What does it cost to align the spins of U⁵⁴⁺?

U⁵⁴⁺ (strontium-like uranium) has 38 electrons and a fixed nucleus, with H = Σᵢ(−½∇ᵢ² − 92/rᵢ) + W (continuum, nonrelativistic, atomic units), where W sums 1/rᵢⱼ over 703 pairs. Bound the lowest energy E(S) at total spin S = 0, 3, 6, 9, 11, 14, 18 and 19, and compare it with the ground state's, E₀.

Bounds, including those on the percentage cost of full polarization, are rounded outwards (lower ones down, upper ones up). Gaps and percentages come from the printed numbers.

The Hartree–Fock determinant [Kr] 4d² ³F gives E₀ ≤ −23462. A multiplet of spin S or more has a component with 19 + S electrons up and 19 − S down, which fill levels separately. Without W, shell n holds n² of each at −4232/n²:

S | up, by shell | down, by shell | Σ 1/(2n²) | E(S) ≥
0 | 1 + 4 + 9 + 5 | 1 + 4 + 9 + 5 | 53/16 | −28037
3 | 1 + 4 + 9 + 8 | 1 + 4 + 9 + 2 | 53/16 | −28037
6 | 1 + 4 + 9 + 11 | 1 + 4 + 8 | 947/288 | −27832
9 | 1 + 4 + 9 + 14 | 1 + 4 + 5 | 463/144 | −27215
11 | 1 + 4 + 9 + 16 | 1 + 4 + 3 | 19/6 | −26803
14 | 1 + 4 + 9 + 16 + 3 | 1 + 4 | 153/50 | −25900
18 | 1 + 4 + 9 + 16 + 7 | 1 | 66/25 | −22345
19 | 1 + 4 + 9 + 16 + 8 | 0 | 54/25 | −18283

This already excludes S ≥ 18 for the ground state. Smearing the 38 electrons to Gaussians of width s lowers their repulsion, and their difference from a screening charge (charges q shaped like exp(−r²/a²)) has a positive Coulomb energy. Dropping that square gives Onsager's inequality W ≥ Σᵢu(rᵢ) − D, with u(r) = maxₛ[Σq erf(r/√(a² + s²))/r − 1/(√(2π)s)] and D = ΣΣqq′/√(π(a² + a′²)). That leaves independent electrons, whose lowest levels we add up. In −½∇² − 92/r + u with no condition on the spin, (q, a) = (1.7, 0.016), (5.3, 0.043), (16.8, 0.11), (14.2, 0.27) gives D ≤ 4351.04 and, per electron, the lower bounds 1s² −3830.70, 2s² −759.38, 2p⁶ −740.31, 3s² −269.25, 3p⁶ −260.01, 3d¹⁰ −242.66, 4s² −131.01, 4p⁶ −126.73, 4d² −119.03, so E₀ ≥ −19407.64 − 4351.04 ≥ −23759.

Refitting the screening for each S, and taking a determinant of that spin, brackets each excitation energy:

S | determinant | E(S) ≤ | E(S) ≥ | E(S) − E₀
0 | [Kr] 4d² | −23462 | −23759 | 0 to 297
3 | [Ar] 3d¹⁰ 4s² 4p⁴ 4d⁴ | −23448 | −23744 | 0 to 311
6 | [Ar] 3d⁹ 4s 4p³ 4d⁵ 4f² | −23292 | −23581 | 0 to 467
9 | [Ar] 3d⁶ 4s 4p³ 4d⁵ 4f⁵ | −22899 | −23172 | 290 to 860
11 | [Ne] 3s² 3p⁵ 3d⁵ 4s 4p³ 4d⁵ 4f⁷ | −22616 | −22877 | 585 to 1143
14 | [Ne] 3s 3p³ 3d⁵ 4s 4p³ 4d⁵ 4f⁷ 5s 5p² | −22045 | −22284 | 1178 to 1714
18 | 1s² 2s 2p³ 3s 3p³ 3d⁵ 4s 4p³ 4d⁵ 4f⁷ 5s 5p³ 5d³ | −19229 | −19405 | 4057 to 4530
19 | 1s 2s 2p³ 3s 3p³ 3d⁵ 4s 4p³ 4d⁵ 4f⁷ 5s 5p³ 5d⁴ | −15392 | −15533 | 7929 to 8367

Here are the certificates for four of these rows. For S = 6, (q, a) = (1.7, 0.016), (5.6, 0.045), (15.3, 0.11), (15.4, 0.26) and D ≤ 4289.34 (the unrounded sum of self-energies near 72.1, 278, 849, 364 and cross terms near 225, 264, 113, 813, 369, 942). For S = 9, (q, a) = (1.8, 0.016), (7, 0.048), (14.3, 0.13), (14.9, 0.27) and D ≤ 4104.78 (the unrounded sum of self-energies near 80.8, 407, 628, 328 and cross terms near 281, 222, 112, 815, 429, 802). For S = 14, (q, a) = (2, 0.017), (8, 0.054), (12.9, 0.15), (14.9, 0.32) and D ≤ 3661.33 (the unrounded sum of self-energies near 93.9, 473, 443, 277 and cross terms near 319, 193, 105, 730, 414, 614). For S = 19, (q, a) = (1.7, 0.025), (6.2, 0.072), (17.1, 0.19), (12.9, 0.41) and D ≤ 2778.86 (the unrounded sum of self-energies near 46.1, 213, 614, 162 and cross terms near 156, 171, 60.2, 589, 217, 551). Lower bounds on the filled levels:

subshell | S = 6 | S = 9 | S = 14 | S = 19
1s | 1↑ 1↓ −3836.21 | 1↑ 1↓ −3844.36 | 1↑ 1↓ −3869.11 | 1↑ −3969.28
2s | 1↑ 1↓ −762.29 | 1↑ 1↓ −771.03 | 1↑ 1↓ −789.71 | 1↑ −840.37
2p | 3↑ 3↓ −743.63 | 3↑ 3↓ −752.60 | 3↑ 3↓ −772.40 | 3↑ −830.70
3s | 1↑ 1↓ −270.26 | 1↑ 1↓ −274.31 | 1↑ −285.64 | 1↑ −306.47
3p | 3↑ 3↓ −261.18 | 3↑ 3↓ −265.62 | 3↑ −277.62 | 3↑ −300.73
3d | 5↑ 4↓ −244.10 | 5↑ 1↓ −249.76 | 5↑ −263.18 | 5↑ −289.42
4s | 1↑ −131.19 | 1↑ −132.52 | 1↑ −137.57 | 1↑ −145.93
4p | 3↑ −126.95 | 3↑ −128.37 | 3↑ −133.65 | 3↑ −142.71
4d | 5↑ −119.27 | 5↑ −120.91 | 5↑ −126.67 | 5↑ −136.49
4f | 2↑ −109.85 | 5↑ −111.53 | 7↑ −118.11 | 7↑ −127.83
5s | empty | empty | 1↑ −80.24 | 1↑ −83.77
5p | empty | empty | 2↑ −78.22 | 3↑ −82.02
5d | empty | empty | empty | 4↑ −78.68

So E(6) ≥ −19291.37 − 4289.34 ≥ −23581, E(9) ≥ −19067.11 − 4104.78 ≥ −23172, E(14) ≥ −18621.76 − 3661.33 ≥ −22284 and E(19) ≥ −12753.38 − 2778.86 ≥ −15533. As −23172 > −23462, every ground state of U⁵⁴⁺ has S ≤ 8. S = 6 is not excluded: its determinant is 170 above the best one, but its gap is 289. Between neighbouring rows the bounds prove E(6) < E(9), E(9) < E(11), E(11) < E(14), E(14) < E(18) and E(18) < E(19).

Each gap, split by evaluating the steps in the determinant, against its exchange energy X (uncertified):

S | gap | smearing loss | dropped square | the rest | X | gap/X
0 | 297 | 131 | 164 | 2 | 315 | 0.94
3 | 296 | 131 | 163 | 2 | 317 | 0.93
6 | 289 | 127 | 159 | 3 | 317 | 0.91
9 | 273 | 119 | 152 | 2 | 311 | 0.88
11 | 261 | 113 | 146 | 2 | 309 | 0.84
14 | 239 | 102 | 134 | 3 | 303 | 0.79
18 | 176 | 72 | 101 | 3 | 274 | 0.64
19 | 141 | 52 | 87 | 2 | 251 | 0.56

From S = 0 to 19 the antiparallel pairs, which no Fermi hole keeps apart, go from 361 to 0, and the smearing loss from 42% to 21% of X. Full polarization costs between 33.7% and 35.3% of the total binding energy.